One electron on the bare nuclei of hydrazine

The 6 nuclei of H₄N₂ are fixed by this idealized Z-matrix, in bohr and degrees:
N1
N2 N1 2.7
H3 N1 1.95 N2 111
H4 N1 1.95 N2 111 H3 −115
H5 N2 1.95 N1 111 H3 180
H6 N2 1.95 N1 111 H3 −65
One nonrelativistic electron in ℝ³ has H = −½Δ − Σ Zᵢ/rᵢ in atomic units. We enclose the deepest levels of this ion, H₄N₂¹⁷⁺.

Bounds are rounded outwards (lower ones down, upper ones up). Percentages come from the printed numbers.

Near a nucleus Z, the other 5 attract by Φ + U₁ + U₂ + …, where the multipole Uₗ has the angular mean square (Mₗrˡ)²/(2l+1), so M₁ is the field. Its 1s level should be near e = −Z²/2 − Φ. Distances are shown rounded, but all sums use them unrounded.
N1 and N2: Φ = 7/2.7 + 2×1/1.95 + 2×1/3.86 ≈ 4.137, so e ≈ −28.637. The fields at N1, 0.96 from N2, 0.26 from H3, 0.26 from H4, 0.067 from H5 and 1 more, combine to M₁ = 0.919; M₂ = 0.324 and M₃ = 0.216.

Cutting space into disjoint balls and their exterior, with Neumann conditions, lowers every level. For a nucleus alone in a ball of radius d, the slopes of hydrogen's regular s and p solutions at Zd give floors, in units of Z²: N (d = 0.8) has its first two levels above −0.503×49 and −0.181×49; H (d = 0.6) has no level under −2.557. In N1's ball the others attract by at most Σ Z/(distance − 0.8) ≈ 7/1.9 + 2×1/1.15 + 2×1/3.06, which rounds up to 6.1. The exterior's potential is harmonic, so it is lowest on some ball's surface. For each ball, here are that attraction, the floors under its first two levels, and the floor under the potential on its surface.
ball | others | first | second | surface
N1, N2 | 6.1 | −30.8 | −15.0 | −14.9
H3 (the worst H) | 8.2 | −10.8 | – | −9.9
So at most 2 levels lie under ρ = −15, set by N1's second level, and the ground energy is at least −30.8, against −162 for the united atom.

With that count, Temple's lower bound lies about σ²/(−15 − e) under the energy of a trial function with variance σ². A plain 1s has σ² ≈ M₁²/Z² + 9M₂²/2Z⁴ + 45M₃²/Z⁶. The factor 1 + Σ Uₗ(1/(lZ²) + r/((l+1)Z)), over l ≤ L, cancels those multipoles and gains about 9M₁²/4Z⁴ + 15M₂²/2Z⁶ + 525M₃²/8Z⁸.
N1 and N2: σ² ≈ 0.919²/49 + 0.324²/534 + 0.216²/2614 ≈ 0.017, and with every remainder bounded it is at most 0.018, costing 0.018/13.6 = 0.0013. Polarizing gains 0.00079 + 6.7×10⁻⁶ + 5.3×10⁻⁷, and leaves σ² ≤ 0.00027, 3.1×10⁻⁵, 8.2×10⁻⁶ for L = 1, 2, 3.

Lehmann's method treats the 2 functions together: if (H−λ)(H−ρ) is negative on the span of m of them, m levels lie between λ and ρ. Terms between sites are bounded by Cauchy–Schwarz. This and Ritz's upper bounds take 0.2 s of interval arithmetic. The table has each level's enclosure without polarization, its widths before rounding as L grows, and the best enclosure.
level | near | L=0 | widths at L=1, 2, 3 | best | width/Φ
1 | N1/N2 | [−28.6384, −28.6369] | 9×10⁻⁵, 8×10⁻⁵, 8×10⁻⁵ | [−28.63783, −28.63775] | 0.002%
2 | N1/N2 | [−28.6383, −28.6368] | 9×10⁻⁵, 8×10⁻⁵, 8×10⁻⁵ | [−28.63776, −28.63767] | 0.002%

N1 and N2, 2.7 apart, have an element of H − e of at most 8×10⁻⁵ between their functions, which limits the widths more than σ² does. Levels 1 and 2 aren't resolved, and differ by at most 0.00016. The balls' −30.8 was 7.6% too low.